Casimir bounds for spins 1/2 on a triangular orthobicupola

All 12 sites have spin s = 1/2. H = Σ J Sᵢ·Sⱼ over 24 bonds:
J = 2 on 1–6, 1–7, 1–10, 2–3, 2–7, 2–10, 3–8, 3–11, 4–5, 4–8, 4–11, 5–9, 5–12, 6–9, 6–12, 7–8, 7–9, 8–9, 10–11, 10–12, 11–12
J = 1 on 1–2, 3–4, 5–6
Bound E₀, the lowest of its 4096 energies, by splitting H into solvable pieces.

Bounds are rounded outwards (lower ones down, upper ones up). Gaps, the slack and its shares come from the printed numbers.

If H is a sum of pieces, E₀ is at least the sum of their lowest eigenvalues. S(A) sums the spins on the sites A, so S(A)² = Σ s(s+1) + 2Σ Sᵢ·Sⱼ. Two such spins of sizes a and b, coupled to c (written a ⊗ b → c), have S(A)·S(B) = [c(c+1) − a(a+1) − b(b+1)]/2. Images are under the 12 symmetries generated by (7 10)(8 11)(9 12), (1 2)(3 6)(4 5)(8 9)(11 12) and (1 3 5)(2 4 6)(7 8 9)(10 11 12).

Minimizing each bond, E₀ ≥ −3×(1/2)×(1/2 + 1) − 21×2×(1/2)×(1/2 + 1) = −33.75. That would need S₁·S(2,6,7,10) = −4×0.75 = −3, below its minimum −1.5.

A star is a site with some of its neighbours. A linear program shares the couplings among stars:
  0.5 S₁·S(2,6,7,10) ≥ −0.5×(1/2)×(2 + 1) = −0.75 [6 images]
  S₇·S(1,2,8,9) ≥ −(1/2)×(2 + 1) = −1.5 [6 images]
  0.5 S₁·S(6,7,10) ≥ −0.5×(1/2)×(3/2 + 1) = −0.625 [6 images]
Pairs in several pieces get their full J: 2×0.5 = 1 on 1–2; 4×0.5 = 2 on 1–6; 1 + 2×0.5 = 2 on 1–7; 2×1 = 2 on 7–8 (and pairs equivalent by symmetry). So E₀ ≥ −6×0.75 − 6×1.5 − 6×0.625 = −17.25. No weights do better: ⟨Sᵢ·Sⱼ⟩ = −0.25 on 1–2, 1–7, 1–10, 2–7, 2–10, 3–4, 3–8, 3–11, 4–8, 4–11, 5–6, 5–9, 5–12, 6–9, 6–12; −0.75 on 1–6, 2–3, 4–5; −0.5 on 7–8, 7–9, 8–9, 10–11, 10–12, 11–12 obeys all such inequalities at this energy. But it makes S(7,8,9)² = 2.25 + 2×(−3×0.5) = −0.75, below its minimum 0.75.

Adding triangles:
  0.5 S₇·S(1,2,8,9) ≥ −0.5×(1/2)×(2 + 1) = −0.75 [6 images]
  S₁·S(6,7,10) ≥ −(1/2)×(3/2 + 1) = −1.25 [6 images]
  0.25 S(1,2,7)² ≥ 0.25×(1/2)×(3/2) = 0.1875; likewise S(1,2,10)², S(3,4,8)², S(3,4,11)², S(5,6,9)² and S(5,6,12)²
  0.5 S(7,8,9)² ≥ 0.5×(1/2)×(3/2) = 0.375; likewise S(10,11,12)²
Pairs in several pieces get their full J: 2×0.5 = 1 on 1–2; 2×1 = 2 on 1–6; 1 + 2×0.5 = 2 on 1–7, 7–8 (and pairs equivalent by symmetry). Subtract the squares' s(s+1) terms, 7.5×0.75 = 5.625. So E₀ ≥ −6×0.75 − 6×1.25 + 6×0.1875 + 2×0.375 − 5.625 = −15.75. Bicliques such as S(1,2)·S(7,10) gain nothing.

S(A)², S(B)² and S(A)·S(B) commute, so mixed pieces are solvable too, bonded or not:
  −(7/100) S₁·S(2,3,8,9,11) + (1/100) S(2,3,8,9,11)² is least at 1/2 ⊗ 3/2 → 2: −(7/100)×(3/4) + (1/100)×(15/4) = −3/200 [12 images]
  (9/25) S₁·S(2,6,7,10) + (9/200) S(2,6,7,10)² is least at 1/2 ⊗ 2 → 3/2: (9/25)×(−3/2) + (9/200)×6 = −27/100 [6 images]
  (9/10) S₇·S(1,2,8,9) + (11/100) S(1,2,8,9)² is least at 1/2 ⊗ 2 → 3/2: (9/10)×(−3/2) + (11/100)×6 = −69/100 [6 images]
  −(3/50) S₇·S(3,4,5,8) + (3/200) S(3,4,5,8)² is least at 1/2 ⊗ 1 → 3/2: −(3/50)×(1/2) + (3/200)×2 = 0 [12 images]
  (27/50) S₁·S(6,7,10) − (13/200) S(6,7,10)² is least at 1/2 ⊗ 3/2 → 1: (27/50)×(−5/4) − (13/200)×(15/4) = −147/160 [6 images]
  (3/100) S(7,8,9)² ≥ (3/100)×(1/2)×(3/2) = 9/400; likewise S(10,11,12)²
  −(1/100) S₁·S₃ ≥ −(1/100)×(1/2)×(1/2) = −1/400; likewise S₁·S₅, S₂·S₄, S₂·S₆, S₃·S₅ and S₄·S₆
  (1/100) S₁·S₇ ≥ −(1/100)×(1/2)×(1/2 + 1) = −3/400 [12 images]
  −(3/25) S₁·S₉ ≥ −(3/25)×(1/2)×(1/2) = −3/100 [12 images]
  −(1/25) S₇·S₁₁ ≥ −(1/25)×(1/2)×(1/2) = −1/100; likewise S₇·S₁₂, S₈·S₁₀, S₈·S₁₂, S₉·S₁₀ and S₉·S₁₁
Pairs in several pieces get their full J: 2×9/25 + 2×11/50 + 4×3/100 − 4×7/100 = 1 on 1–2; 9/100 + 2×3/100 − 1/100 − 2×7/100 = 0 on 1–3; 2×27/50 + 2×9/25 + 4×3/100 + 4×1/50 = 2 on 1–6; 9/10 + 27/50 + 9/25 + 9/100 + 2×3/100 + 2×1/50 + 1/100 = 2 on 1–7; 11/50 + 2×1/50 − 2×3/50 − 2×7/100 = 0 on 1–8; 11/50 + 9/100 + 3/100 + 2×1/50 − 3/50 − 7/100 − 3/25 − 13/100 = 0 on 1–9; 2×9/10 + 11/50 + 3/50 + 2×1/50 − 2×3/50 = 2 on 7–8; 2×9/100 + 4×1/50 − 2×13/100 = 0 on 7–10; 2×1/50 − 1/25 = 0 on 7–11 (and pairs equivalent by symmetry). Subtract the squares' s(s+1) terms, (81/20)×(3/4) = 243/80. So E₀ ≥ −12×3/200 − 6×27/100 − 6×69/100 − 6×147/160 + 2×9/400 − 6×1/400 − 12×3/400 − 12×3/100 − 6×1/100 − 243/80 = −1497/100.

Any state's mean energy bounds E₀ from above. A collinear state with 3…7, 10 down frustrates 1–2, 3–4, 4–5, 5–6, 8–9, 11–12 and gives −18×0.5 + 3×0.25 + 3×0.5 = −6.75. In a coupled state Sᵢ acts as gᵢS(A) (projection theorem), with g = 1 at first. Joining A to B adds the energy K times the product S(A)·S(B), where K = Σ J gᵢgⱼ over the bonds between them:
  Align S(7,10) to 1: g = 1/2.
  Align S(8,11) to 1: g = 1/2.
  Align S(9,12) to 1: g = 1/2.
  S₆ with S(9,12), 1/2 ⊗ 1 → 1/2: product (0.75 − 0.75 − 2)/2 = −1, K = 2×2×(1/2) = 2, energy −2; g scales by (0.75 − 1)/0.75 = −1/3 and 4/3.
  S₄ with S(6,9,12), 1/2 ⊗ 1/2 → 1: product (2 − 0.75 − 0.75)/2 = 0.25, K = 0, energy 0; g scales by 1/2 and 1/2.
  S(4,6,9,12) with S₅, 1 ⊗ 1/2 → 1/2: product (0.75 − 2 − 0.75)/2 = −1, K = 2×(1/2) + 1×(−1/6) + 2×2×(1/3) = 13/6, energy −13/6; g scales by (2 − 1)/0.75 = 4/3 and −1/3.
  S(4,5,6,9,12) with S(8,11), 1/2 ⊗ 1 → 1/2: product (0.75 − 0.75 − 2)/2 = −1, K = 2×2×(1/2)×(2/3) + 2×2×(4/9)×(1/2) = 20/9, energy −20/9; g scales by (0.75 − 1)/0.75 = −1/3 and 4/3.
  S₂ with S(4,5,6,8,9,11,12), 1/2 ⊗ 1/2 → 1: product (2 − 0.75 − 0.75)/2 = 0.25, K = 0, energy 0; g scales by 1/2 and 1/2.
  S(2,4,5,6,8,9,11,12) with S₃, 1 ⊗ 1/2 → 1/2: product (0.75 − 2 − 0.75)/2 = −1, K = 2×(1/2) + 1×(−1/9) + 2×2×(1/3) = 20/9, energy −20/9; g scales by (2 − 1)/0.75 = 4/3 and −1/3.
  S(2…6,8,9,11,12) with S(7,10), 1/2 ⊗ 1 → 1/2: product (0.75 − 0.75 − 2)/2 = −1, K = 2×2×(1/2)×(2/3) + 2×2×(4/9)×(1/2) + 2×2×(−8/81)×(1/2) = 164/81, energy −164/81; g scales by (0.75 − 1)/0.75 = −1/3 and 4/3.
  S₁ with S(2…12), 1/2 ⊗ 1/2 → 0: product (0 − 0.75 − 0.75)/2 = −0.75, K = 1×(−2/9) + 2×(−4/243) + 2×2×(2/3) = 586/243, energy −293/162.
So E₀ ≤ −2 − 13/6 − 2×20/9 − 164/81 − 293/162 = −112/9, with S = 0.

method | certified E₀ | relative gap to −13.491
24 bonds | ≥ −33.750 | 150%
+ 132 stars | ≥ −17.250 | 28%
+ 8 triangles | ≥ −15.750 | 17%
+ 9 bicliques | ≥ −15.750 | 17%
80 pieces as above | ≥ −14.970 | 11%
best mixed pieces found on pairs, ≤ 6 connected sites, stars or bicliques (<0.1 s) | ≥ −14.756 | 9.4%
SDP, ⟨O†O⟩ ≥ 0 for O linear in the spins (10 moments, <0.1 s) | ≥ −23.921 | 77%
SDP, O quadratic (162 moments, 0.1 s) | ≥ −13.677 | 1.4%
collinear | ≤ −6.750 | 50%
coupled | ≤ −12.444 | 7.8%
diagonalization (blocks ≤ 297, <0.1 s) | −13.492 to −13.491 | 0

Uncertified ⟨Sᵢ·Sⱼ⟩, averaged over images, in the ground state (coupled state in brackets): 0.201 (0.148) on 1–2, −0.326 (−0.329) on 1–6, −0.418 (−0.389) on 1–7, −0.176 (−0.132) on 7–8. The last split's slack, −13.491 + 14.97 = 1.479, divides among its pieces by how far their means in that state (from unrounded correlations) exceed their minima:
piece | mean | minimum | share with images
0.54 S₁·S(6,7,10) − 0.065 S(6,7,10)² | −0.844 | −147/160 | 30%
0.9 S₇·S(1,2,8,9) + 0.11 S(1,2,8,9)² | −0.639 | −0.69 | 21%
0.36 S₁·S(2,6,7,10) + 0.045 S(2,6,7,10)² | −0.246 | −0.27 | 10%
−0.06 S₇·S(3,4,5,8) + 0.015 S(3,4,5,8)² | 0.012 | 0 | 10%
−0.12 S₁·S₉ | −0.0183 | −0.03 | 9%
−0.07 S₁·S(2,3,8,9,11) + 0.01 S(2,3,8,9,11)² | −0.005 | −0.015 | 8%
−0.04 S₇·S₁₁ | 0.004 | −0.01 | 6%
0.01 S₁·S₇ | −0.0042 | −0.0075 | 3%
0.03 S(7,8,9)² | 0.036 | 0.0225 | 2%
−0.01 S₁·S₃ | 0.0009 | −0.0025 | 1%

Diagonalization finds S = 0 for the ground state. It puts other total spins, led by 1, above −11.930, so at least 1.561 higher.